Bounds on the spin states of a ligand-bridged chain of three spin-1 ions

The cluster has eight orbitals and 10 electrons, with model parameters in eV:
- ions A, B and C: orbitals d₁ and d₂ at ε = −2; U = 3, J = 0.5
- ligands L and M: orbital p at ε = −3; U = 3
Each atom has Σ εᵢnᵢ + U Σ nᵢ↑nᵢ↓, plus Kanamori's (U − 5J/2)nᵢnⱼ − 2J Sᵢ·Sⱼ + J(c†ᵢ↑c†ᵢ↓cⱼ↓cⱼ↑ + h.c.) for each pair of its orbitals. The hopping −t Σσ (c†ᵢσ cⱼσ + h.c.) has t = 0.6 for A(d₁)–L(p), B(d₁)–L(p), B(d₁)–M(p) and C(d₁)–M(p).

E(S) is this finite model's lowest energy with total spin S, measured from −13.5 eV, the rounded minimum without hopping. Which spin is lowest, and how much of the Hilbert space does a proof need?

Bounds are rounded outwards (lower ones down, upper ones up, after a tiny safety margin that can shift even round values). Unless stated otherwise, differences and percentages come from the printed numbers.

Write n(s) for an atom with n electrons and spin s. The atomic multiplets used below are
- A, B and C: 1(1/2) at −2; 2(1) at −2.5; 2(0) at −1.5; 3(1/2) at 0.5
- L and M: 0(0) at 0; 1(1/2) at −3; 2(0) at −3

Sort the states of spin S into classes by the multiplet on each atom, merging classes that differ by a symmetry of the bond pattern. If a state's parts have lengths xₖ, then ⟨H⟩ ≥ Σ fₖxₖ² − 2Σ τₖₗxₖxₗ, where fₖ is class k's atomic energy and τₖₗ, for l < k, is the norm of the hopping between two classes. So this comparison matrix's lowest eigenvalue bounds E(S) from below. H also conserves the parity of the electron count in each of {A(d₁), L(p), B(d₁), M(p), C(d₁)}, A(d₂), B(d₂) and C(d₂), so each parity sector can have its own matrix, and E(S) is at least the least of their bounds. Numerically a lowest state lies in (odd, odd, odd, odd) for S = 1 and 3. There the matrix has 37 classes for S = 1 and six classes for S = 3, of which the table lists the main ones.

class | A L B M C | f | τ to earlier rows, S = 1 | τ to earlier rows, S = 3 | x² at the bound, S = 1 | true weight
1 | 2(1) 2(0) 2(1) 2(0) 2(1) | 0 | – | – | 0.756 | 0.857
2 | 2(1) 2(0) 2(0) 2(0) 2(1) | 1 | – | no such state | 0.036 | <10⁻⁵
3 | 2(1) 2(0) 2(1) 2(0) 2(0) | 1 | – | no such state | 0.022 | 0.00004
4 | 2(1) 2(0) 3(1/2) 1(1/2) 2(1) | 3 | 0.849 to 1, 0.849 to 2 | 0.849 to 1 | 0.082 | 0.063
5 | 3(1/2) 1(1/2) 2(1) 2(0) 2(1) | 3 | 0.849 to 1, 0.600 to 3 | 0.849 to 1 | 0.078 | 0.069
6 | 2(1) 2(0) 3(1/2) 2(0) 1(1/2) | 3.5 | 0.735 to 4 | no such state | 0.003 | 0.002
7 | 3(1/2) 2(0) 1(1/2) 2(0) 2(1) | 3.5 | 0.735 to 5 | no such state | 0.004 | 0.003
8 | 2(1) 1(1/2) 3(1/2) 2(0) 2(0) | 4 | 0.600 to 3 | no such state | 0.001 | <10⁻⁵
9 | 2(1) 2(0) 3(1/2) 1(1/2) 2(0) | 4 | 0.600 to 3, 0.424 to 6 | no such state | 0.001 | 0.00008
10 | 3(1/2) 1(1/2) 2(0) 2(0) 2(1) | 4 | 0.849 to 2, 0.424 to 7 | no such state | 0.004 | 0.00009
11 | 3(1/2) 1(1/2) 2(1) 2(0) 2(0) | 4 | 0.600 to 3 | no such state | 0.001 | <10⁻⁵
12 | 3(1/2) 1(1/2) 2(1) 1(1/2) 3(1/2) | 6 | 0.849 to 5, 0.849 to 11 | 0.849 to 5 | 0.002 | 0.001
13 | 3(1/2) 1(1/2) 3(1/2) 1(1/2) 2(1) | 6 | 0.600 to 4, 0.600 to 5, 0.600 to 8, 0.600 to 10 | 0.600 to 4, 0.600 to 5 | 0.005 | 0.003
14 | 3(1/2) 0(0) 3(1/2) 2(0) 2(1) | 9 | 0.735 to 4, 0.735 to 5, 0.424 to 9, 0.424 to 10 | no such state | 0.002 | 0.001
the rest | … | … | … | … | 0.003 | 0.0007

With their entries unrounded, the whole matrices' lowest eigenvalues are at least −0.5512 and −0.4404. Next, keep all states below a cut in f. Alone they give an upper bound. Keeping their coupling to the rest, whose own block is replaced by floors from its comparison matrix, gives a lower bound. For S = 1 the cuts keep 3, 24, 399, 1011 and 1482 of 1512 states. The last row is a verified diagonalization, and the others took 21 s in all.

method | E(0) | E(1) | E(2) | E(3)
classes by charge alone | ≥ −0.9247 | ≥ −0.9247 | ≥ −0.8251 | ≥ −0.4457
classes by multiplet | ≥ −0.6204 | ≥ −0.6290 | ≥ −0.6178 | ≥ −0.4457
classes by multiplet and parity | ≥ −0.5480 | ≥ −0.5512 | ≥ −0.5469 | ≥ −0.4404
cut at 1 eV | [−0.548, 0.001] | [−0.552, 0.001] | [−0.547, 0.001] | [−0.441, 0.001]
cut at 3 eV | [−0.548, 0.001] | [−0.552, 0.001] | [−0.547, 0.001] | [−0.441, 0.001]
cut at 6 eV | [−0.4785, −0.4317] | [−0.4863, −0.4344] | [−0.4679, −0.4291] | [−0.4404, −0.4209]
cut at 10 eV | [−0.4643, −0.4636] | [−0.4701, −0.4693] | [−0.4586, −0.4581] | [−0.4404, −0.4403]
cut at 16 eV | [−0.4643, −0.4642] | [−0.4701, −0.4700] | [−0.4586, −0.4585] | [−0.4404, −0.4403]
all states | [−0.46422, −0.46421] | [−0.47007, −0.47006] | [−0.45860, −0.45859] | [−0.44038, −0.44037]

For S = 1 the multiplet bound in the sector shown misses the last row's upper end by 0.08114 eV, or 17% of |E(1)|, which measures the gain from hopping. Making the true state's couplings between classes all negative accounts for <0.1% of the unrounded slack; that part is interference around loops of classes. The ground state is a triplet, and the singlet is 5.84 to 5.86 meV higher. Given its upper bound, the rows down to the cut at 10 eV already exclude the other spins shown.

With every hopping scaled, the bound by multiplet and parity and a numerical eigenvector give these brackets.

factor | E(0) | E(1) | E(2) | E(3) | width/|E(1)|
0.25 | [−0.03032, −0.02992] | [−0.03032, −0.02995] | [−0.03032, −0.02989] | [−0.02982, −0.02981] | 1.2%
0.5 | [−0.1250, −0.1188] | [−0.1251, −0.1193] | [−0.1250, −0.1184] | [−0.11716, −0.11715] | 4.9%
1.5 | [−1.318, −1.012] | [−1.349, −1.035] | [−1.304, −0.993] | [−0.91262, −0.91261] | 30%
2 | [−2.374, −1.742] | [−2.464, −1.794] | [−2.317, −1.713] | [−1.48414, −1.48413] | 37%